Casimir bounds for a Heisenberg magnet on the infinite stack of honeycomb layers

Site i has spin sᵢ and spin vector Sᵢ (ħ = 1), for which its name also stands. Letters name the sites of a cell, subscripts give the cell's coordinates, and H is the sum of h over all translations. Enclose the ground-state energy per cell, e₀, for
  (a) h = a₀₀₀·b₀₀₀ + a₁₀₀·b₀₀₀ + a₀₁₀·b₀₀₀ + 2a₀₀₀·a₀₀₁ + 2b₀₀₀·b₀₀₁, with all spins 1
  (b) h = a₀₀₀·b₀₀₀ + a₁₀₀·b₀₀₀ + a₀₁₀·b₀₀₀ + a₀₀₀·a₀₀₁ + b₀₀₀·b₀₀₁, with all spins 1
  (c) h = 2a₀₀₀·b₀₀₀ + 2a₁₀₀·b₀₀₀ + 2a₀₁₀·b₀₀₀ + a₀₀₀·a₀₀₁ + b₀₀₀·b₀₀₁, with all spins 1
  (d) h = 3a₀₀₀·b₀₀₀ + 3a₁₀₀·b₀₀₀ + 3a₀₁₀·b₀₀₀ + a₀₀₀·a₀₀₁ + b₀₀₀·b₀₀₁, with all spins 5/2

(a) Giving each term its own lowest eigenvalue, e₀ ≥ −14. Larger blocks can do better, and the addition of angular momenta solves some of them. Translates of a term count as the same term.

If the spins of two groups of sites add up to p ≥ q, the scalar product of their spin vectors is at least −q(p + 1). Allowing stars (a site with some of its neighbours), write h as the sum of the left sides in
  a₁₁₁·(a₁₁₀ + b₁₀₁ + b₀₁₁ + b₁₁₁ + a₁₁₂) ≥ −1·6 = −6
  b₀₀₁·(b₀₀₀ + b₀₀₂) ≥ −1·3 = −3
The shared terms add up: 1·2 = 2 for a₀₀₀·a₀₀₁, b₀₀₀·b₀₀₁. So e₀ ≥ −9. Allowing bipartite blocks (two groups with every bond between them) gains nothing.

For an upper bound, take the state, repeated under the translations (x, y, z) with z even, with
  a₀₀₀ᶻ = b₀₀₁ᶻ = 1, a₀₀₁ᶻ = b₁₀₀ᶻ = −1
A bond between separate factors of the state gives ⟨Sᵢᶻ⟩⟨Sⱼᶻ⟩. Two cells give e₀ ≤ [−1 − 1 − 1 + 2·(−1) + 2·(−1) − 1 − 1 − 1 + 2·(−1) + 2·(−1)]/2 = −7.

Hence −9 ≤ e₀ ≤ −7, a gap of 29% of the trial energy's depth below the spectrum's mean (at 0).

(b) Term by term, e₀ ≥ −10.

Allowing stars, write h as the sum of the left sides in
  (1/2)a₁₁₁·(a₁₁₀ + b₁₀₁ + b₀₁₁ + b₁₁₁ + a₁₁₂) ≥ −(1/2)·1·6 = −3
  (1/2)b₀₀₁·(b₀₀₀ + a₀₀₁ + a₁₀₁ + a₀₁₁ + b₀₀₂) ≥ −3
Here (1/2)·2 = 1 for a₀₀₀·a₀₀₁, b₀₀₀·b₀₀₁; 1/2 + 1/2 = 1 for a₀₁₀·b₀₀₀, a₁₀₀·b₀₀₀, a₀₀₀·b₀₀₀. So e₀ ≥ −6. Allowing bipartite blocks gains nothing.

For an upper bound, take the state, repeated under the translations (x, y, z) with z even, with
  a₀₀₀ᶻ = b₀₀₁ᶻ = −1, a₀₀₁ᶻ = b₀₁₀ᶻ = 1
Two cells give e₀ ≤ [−1 − 1 − 1 − 1 − 1 − 1 − 1 − 1 − 1 − 1]/2 = −5.

Hence −6 ≤ e₀ ≤ −5, a gap of 20% of the trial energy's depth below the spectrum's mean (at 0).

(c) Term by term, e₀ ≥ −16.

Allowing stars, write h as the sum of the left sides in
  a₁₁₀·(b₁₀₀ + b₀₁₀ + b₁₁₀) ≥ −1·4 = −4
  (1/2)a₁₁₁·(a₁₁₀ + b₁₀₁ + b₀₁₁ + b₁₁₁ + a₁₁₂) ≥ −3
  (1/2)b₀₀₁·(b₀₀₀ + a₀₀₁ + a₁₀₁ + a₀₁₁ + b₀₀₂) ≥ −3
Here 1 + 1/2 + 1/2 = 2 for a₀₁₀·b₀₀₀, a₁₀₀·b₀₀₀, a₀₀₀·b₀₀₀; (1/2)·2 = 1 for a₀₀₀·a₀₀₁, b₀₀₀·b₀₀₁. So e₀ ≥ −10. Allowing bipartite blocks gains nothing.

For an upper bound, take the state, repeated under the translations (x, y, z) with z even, with
  a₀₀₀ᶻ = b₀₀₁ᶻ = 1, a₀₀₁ᶻ = b₁₀₀ᶻ = −1
Two cells give e₀ ≤ [2·(−1) + 2·(−1) + 2·(−1) − 1 − 1 + 2·(−1) + 2·(−1) + 2·(−1) − 1 − 1]/2 = −8.

Hence −10 ≤ e₀ ≤ −8, a gap of 25% of the trial energy's depth below the spectrum's mean (at 0).

(d) Term by term, e₀ ≥ −385/4.

Allowing stars, write h as the sum of the left sides in
  2a₁₁₀·(b₁₀₀ + b₀₁₀ + b₁₁₀) ≥ −2·(5/2)·(17/2) = −85/2
  (1/2)a₁₁₁·(a₁₁₀ + b₁₀₁ + b₀₁₁ + b₁₁₁ + a₁₁₂) ≥ −(1/2)·(5/2)·(27/2) = −135/8
  (1/2)b₀₀₁·(b₀₀₀ + a₀₀₁ + a₁₀₁ + a₀₁₁ + b₀₀₂) ≥ −135/8
Here 2 + 1/2 + 1/2 = 3 for a₀₁₀·b₀₀₀, a₁₀₀·b₀₀₀, a₀₀₀·b₀₀₀; (1/2)·2 = 1 for a₀₀₀·a₀₀₁, b₀₀₀·b₀₀₁. So e₀ ≥ −305/4 = −76.25. Allowing bipartite blocks gains nothing.

For an upper bound, take the state, repeated under the translations (x, y, z) with z even, with
  a₀₀₀ᶻ = b₀₀₁ᶻ = 5/2, a₀₀₁ᶻ = b₀₀₀ᶻ = −5/2
Two cells give e₀ ≤ [3·(5/2)·(−5/2) + 3·(−5/2)·(5/2) + 3·(−5/2)·(5/2) + (5/2)·(−5/2) + (−5/2)·(5/2) + 3·(−5/2)·(5/2) + 3·(5/2)·(−5/2) + 3·(5/2)·(−5/2) + (−5/2)·(5/2) + (5/2)·(−5/2)]/2 = −275/4 = −68.75.

Hence −76.25 ≤ e₀ ≤ −68.75, a gap of 11% of the trial energy's depth below the spectrum's mean (at 0).